A quantum dot of 21 unit cubes in three layers

Layer 1:
· · · ·
A B C ·
D E F ·
G H · ·

Layer 2:
· I · ·
J K L ·
M N O ·
· P Q ·

Layer 3:
· · · ·
· · · ·
R · S T
· · U ·

Layers are stacked along z, with x to the right and y up the page. Bound the lowest eigenvalue λ of the continuum −∇² in the union of A to U, with ψ = 0 on its surface. Is the seven-point finite-difference eigenvalue a bound here?

Bounds are rounded outwards (lower ones down, upper ones up). Gaps come from the printed bounds.

Enlarging the dot lowers λ, so the enclosing 4×4×3 box gives λ ≥ π²(1/16 + 1/16 + 1/9) ≥ 2.330. The ball of the same volume 21, with a radius just under 1.7115, lies lower too (Faber–Krahn), so λ ≥ π²/1.7115² ≥ 3.369. Along a wall-to-wall chord of length ℓ, the kinetic energy is at least π²/ℓ² per unit probability. Summed over the axis-parallel chords through a point, 1/ℓ² is 1/9 + 1/9 + 1/9 = 1/3 in D and O; 1/16 + 1/9 + 1/4 = 61/144 in K and N; 1/9 + 1/9 + 1/4 = 17/36 in A, B, E, F, L and M; 1/16 + 1/4 + 1/4 = 9/16 in P; 1/9 + 1/4 + 1/4 = 11/18 in C, H, J, Q and S; 1/9 + 1/4 + 1 = 49/36 in G; and no less in I, R, T and U. So λ ≥ π²/3 ≥ 3.289.

A plane section, which costs at least its own lowest level (certified separately), can replace two of the chords. Each cube then pays for its section and for the chord normal to it.

normal | sections and their lower bounds | a cheapest cube | λ ≥
x | BEHIKNP 3.49; CFLOQSU 3.68; ADGJMR 4.47; T 19.73 | B: 3.49 + π²/9 | 4.58
y | DEFMNORST 3.39; ABCJKL 3.56; GHPQU 8.12; I 19.73 | N: 3.39 + π²/16 | 4.00
z | IJKLMNOPQ 2.57; ABCDEFGH 2.72; STU 9.58; R 19.73 | M: 2.57 + π²/9 | 3.66

The inscribed 3×2×2 box ABCDEFJKLMNO gives λ ≤ 11π²/18 ≤ 6.032. A better trial state mixes the normalized ground states of four boxes, each extended by zero: u₁ on ABCDEFJKLMNO (3×2×2, level 6.032), u₂ on ABDEGH (2×3×1, level 13.44), u₃ on BEHKNP (1×3×2, level 13.44) and u₄ on KLNOPQ (2×3×1, level 13.44). Where they overlap, (∫uᵢuⱼ, ∫∇uᵢ·∇uⱼ) is (0.394, 1.84) for u₁u₂ and u₁u₄; (0.580, 2.71) for u₁u₃; (0.360, 2.18) for u₂u₃ and u₃u₄. These are rounded to the safe side, and ψ = 20u₁ + u₂ + 2u₃ + u₄ has ∫ψ² ≥ 486.8 and ∫|∇ψ|² ≤ 2874.88, so λ ≤ 5.906.

Hersch's method gives each shared face its own number p, and adds p∫ψ² over that face to the energy on one side and −p∫ψ² on the other, which changes nothing in total. Each cube then separates into intervals with these Robin coefficients at their ends (∞ at walls), and λ is at least the lowest cube's level. The table gives each interval's two coefficients and its ground state, with rounded constants and coordinates measured within the cube, and adds up the exact levels, each rounded down.

cube | x ends: ground state | y | z | level ≥
A | (∞, −0.6): sin(1.05x) | (−0.2, ∞): sin(1.43(1−y)) | (∞, −0.2): sin(1.43z) | 1.10 + 2.05 + 2.05 = 5.20
B | (0.6, 0.5): cos(1.00x − 0.54) | (−0.2, ∞): sin(1.43(1−y)) | (∞, −0.2): sin(1.43z) | 1.00 + 2.05 + 2.05 = 5.10
C | (−0.5, ∞): sin(1.17(1−x)) | (−0.4, ∞): sin(1.26(1−y)) | (∞, −0.2): sin(1.43z) | 1.35 + 1.59 + 2.05 = 4.99
D | (∞, −0.7): sin(0.921x) | (1.6, 0.2): cos(1.13y − 0.96) | (∞, 0.3): sin(1.74z) | 0.84 + 1.27 + 3.03 = 5.14
E | (0.7, 1): cos(1.21x − 0.52) | (1.6, 0.2): cos(1.13y − 0.96) | (∞, −0.1): sin(1.50z) | 1.47 + 1.27 + 2.26 = 5.00
F | (−1, ∞): (1−x) | (∞, 0.4): sin(1.79y) | (∞, −0.3): sin(1.35z) | 3.20 + 1.82 = 5.02
G | (∞, −1.8): sinh(1.68x) | (∞, −1.6): sinh(1.43y) | (∞, ∞): sin(πz) | −2.82 − 2.04 + 9.86 = 5.00
H | (1.8, ∞): sin(2.25(1−x)) | (∞, −1.6): sinh(1.43y) | (∞, −0.2): sin(1.43z) | 5.04 − 2.04 + 2.05 = 5.05
I | (∞, ∞): sin(πx) | (−3.8, ∞): sinh(3.80(1−y)) | (∞, ∞): sin(πz) | 9.86 − 14.42 + 9.86 = 5.30
J | (∞, −0.8): sin(0.759x) | (−0.4, ∞): sin(1.26(1−y)) | (0.2, ∞): sin(1.69(1−z)) | 0.57 + 1.59 + 2.85 = 5.01
K | (0.8, 0.7): cos(1.15x − 0.61) | (−0.4, 3.8): sin(0.924(1−y) + 0.24) | (0.2, ∞): sin(1.69(1−z)) | 1.32 + 0.85 + 2.85 = 5.02
L | (−0.7, ∞): sin(0.921(1−x)) | (−0.5, ∞): sin(1.17(1−y)) | (0.2, ∞): sin(1.69(1−z)) | 0.84 + 1.35 + 2.85 = 5.04
M | (∞, −0.7): sin(0.921x) | (∞, 0.4): sin(1.79y) | (−0.3, 3.8): sin(1.02(1−z) + 0.26) | 0.84 + 3.20 + 1.04 = 5.08
N | (0.7, 0.3): cos(0.945x − 0.64) | (1.5, 0.4): cos(1.21y − 0.89) | (0.1, ∞): sin(1.63(1−z)) | 0.89 + 1.46 + 2.66 = 5.01
O | (−0.3, ∞): sin(1.35(1−x)) | (1.3, 0.5): cos(1.21y − 0.82) | (0.3, 2.4): sin(1.30(1−z) + 0.50) | 1.82 + 1.46 + 1.69 = 4.97
P | (∞, 0.8): sin(1.96x) | (∞, −1.5): sinh(1.29y) | (0.2, ∞): sin(1.69(1−z)) | 3.83 − 1.66 + 2.85 = 5.02
Q | (−0.8, ∞): sin(0.759(1−x)) | (∞, −1.3): sinh(0.978y) | (∞, 2.2): sin(2.33z) | 0.57 − 0.96 + 5.41 = 5.02
R | (∞, ∞): sin(πx) | (∞, ∞): sin(πy) | (−3.8, ∞): sinh(3.80(1−z)) | 9.86 + 9.86 − 14.42 = 5.30
S | (∞, 3.8): sin(2.55x) | (1, ∞): sin(2.03(1−y)) | (−2.4, ∞): sinh(2.36(1−z)) | 6.50 + 4.11 − 5.56 = 5.05
T | (−3.8, ∞): sinh(3.80(1−x)) | (∞, ∞): sin(πy) | (∞, ∞): sin(πz) | −14.42 + 9.86 + 9.86 = 5.30
U | (∞, ∞): sin(πx) | (∞, −1): y | (−2.2, ∞): sinh(2.14(1−z)) | 9.86 − 4.58 = 5.28

Hence λ ≥ 4.97, set by O, which beats the planes' 4.58. Subdividing tightens this. Each row below uses the optimal p on its grid for the lower bound, and Rayleigh–Ritz with piecewise triquadratic functions for the upper one. Graded parts grow as 1:3:5 from both ends.

parts per side | numbers p | functions | lower | upper | gap/upper | time
1 | 33 | 71 | 5.05 | 5.52 | 8.5% | 10 ms
2 equal | 384 | 911 | 5.19 | 5.44 | 4.6% | 70 ms
4 equal | 3552 | 8927 | 5.29 | 5.42 | 2.4% | 1.1 s
4 graded | 3552 | 8927 | 5.327 | 5.404 | 1.4% | 0.8 s
6 graded | 12528 | 32111 | 5.359 | 5.399 | 0.74% | 9.5 s

On a box, the seven-point Laplacian always underestimates λ. On this region it gives, in floating point:

spacing | inner points | eigenvalue | verdict
1/2 | 71 | 5.485 | too high
1/3 | 332 | 5.502 | too high
1/4 | 911 | 5.487 | too high
1/6 | 3527 | 5.460 | too high
1/8 | 8927 | 5.444 | too high

So it is not a lower bound here.